Gap of a valence-bond solid of spin 5/2

An infinite chain repeats the sites A, B, of spins 5/2, 5/2. H = Σhᵢ has P(5) on AB and 3P(2) + P(3) + 2P(4) + P(5) on BA, where P(J) projects two neighbours on total spin J. Bound the bulk gap Δ.

All bounds are rounded outwards (lower ones down, upper ones up). The percentage width comes from the printed bounds, as does the factor after “at least”, which is rounded down.

The ground state Ω has n = 1, 4 spin-½ singlets on AB, BA, which caps J at 4, 1, and is unique by the AKLT argument. With x = Sᵢ·Sᵢ₊₁:
AB: J = 0, 1, 2, 3, 4, 5 has x = −35/4, −31/4, −23/4, −11/4, 5/4, 25/4
BA: J = 0, 1, 2, 3, 4, 5 has x = −35/4, −31/4, −23/4, −11/4, 5/4, 25/4, so h = −(4x + 35)(4x + 31)(1472x³ − 6928x² − 16524x + 10685)/12902400

Upper bounds. The single mode ΣuᵢSᵢᶻΩ is orthogonal to Ω. Sᵢᶻ raises a bond's total spin J by at most 1, so the bond costs K|uᵢ − uᵢ₊₁|², with K the product of the top J's probability, the mean squared matrix element and the first penalty. Correlations are ⟨SᵢᶻSⱼᶻ⟩ = (Sᵢ+1)(Sⱼ+1)/3 times −n/(n+2) for each bond between.
bond | J: probability | squared element | K | −n/(n+2)
AB | 0: 1/15, 1: 14/75, 2: 4/15, 3: 7/25, 4: 1/5 | 4 → 5: 55/108 | 11/108 | −1/3
BA | 0: 5/12, 1: 7/12 | 1 → 2: 16/9 | 28/9 | −2/3
For uᵢ = (−1)ⁱ a cell has energy 347/27 and squared norm 21, so Δ ≤ 347/567. Optimizing a plane wave that alters Ω's matrix-product tensors on 1, 2, 3 sites (13, 112, 368 parameters, 0.9 s) gives Δ ≤ 0.222, 0.186, 0.180 at a phase per cell of 0. On 2 sites, waves with Sᶻ = 0, 1, 2 give 0.186, 0.186, 0.467.

On three sites the penalized spins of the two bonds overlap by 6j symbols. The lowest sectors of h₁ + h₂ with several states in which both bonds can be penalized:
sites | total spin | bond spins | overlaps | least nonzero level
ABA | 5/2 | 5 × 2,3,4,5 | [[5√55/84,5√77/252,√11/84,1/252]] | (E − 1)(7056E⁴ − 49392E³ + 115591E² − 106419E + 32736) = 0, E = 0.6590
ABA | 7/2 | 5 × 2,3,4,5 | [[5√33/42,√77/21,1/7,1/42]] | (E − 1)(294E⁴ − 2058E³ + 4522E² − 3455E + 594) = 0, E = 0.2386
ABA | 9/2 | 5 × 2,3,4,5 | [[√3003/84,√65/12,√91/28,1/12]] | 1
ABA | 11/2 | 5 × 3,4,5 | [[√182/18,√14/6,2/9]] | 1
ABA | 13/2 | 5 × 4,5 | [[√3/2,1/2]] | 4E² − 16E + 13 = 0, E = (4 − √3)/2
BAB has the same least levels as ABA.
Over all sectors, listed or not, the nonzero levels are at least 0.2386 on ABA and BAB. As H² ≥ Σ(hᵢ + hᵢ₊₁)² − Σhᵢ², and h² is at most its largest weight times h, H² ≥ γH holds with γ, set by BA, equal to 0.2386 + 0.2386 − 3, which is not positive.

Lower bounds. Let εₘ be the least nonzero level of m consecutive terms with open ends. Terms more than 1 apart commute, so their products are ≥ 0, and ‖h‖ ≤ 3. Squaring the block and adding its translates, as Knabe did, then gives Δ ≥ (mεₘ − 3)/(m − 1), which no length below makes positive. More flexibly, a semidefinite program makes Σᵢⱼhᵢhⱼ/(m − |i − j|) − γΣhᵢ/m + Y⊗1 − 1⊗Y ≥ 0 on the block, where Y acts on the excited states of m − 1 terms, within each total spin. Over all translates Y cancels and only distant products are missing, so H² ≥ γH and Δ ≥ γ.
m | largest matrix | εₘ ≥ | its total spin and sites | unknowns in Y | γ | seconds
2 | 6 | 0.2386 | 7/2, ABA | 5 | fails (≈ −0.88) | 0.04
3 | 24 | 0.2202 | 2, ABAB | 118 | 0.0188 | 0.3
4 | 120 | 0.2114 | 7/2, ABABA | 2701 | 0.157 | 9

What mattered at m = 3. Each version of that inequality is limited by a worst block state (uncertified), whose products at distance 0, 1, … add up to about the best γ, in units of its energy.
version | % of its energy in the leading parts of h | products by distance | γ
Y = 0 | AB(5): 62, BA(2): 18, BA(3): 18, BA(4): 2, the rest: <1 | 1.383, −1.713, 0.069 | none
no products beyond distance 1 | AB(5): 65, BA(2): 23, BA(3): 11, BA(4): 1, the rest: <1 | 1.463, −2.041 | none
full | AB(5): 73, BA(2): 18, BA(3): 9, the rest: <1 | 1.3655, −1.4881, 0.1415 | 0.0188

So 0.157 ≤ Δ ≤ 0.180, a width of 13% of the upper bound. The bound from the best explicit u above is too high by a factor of at least 3.3.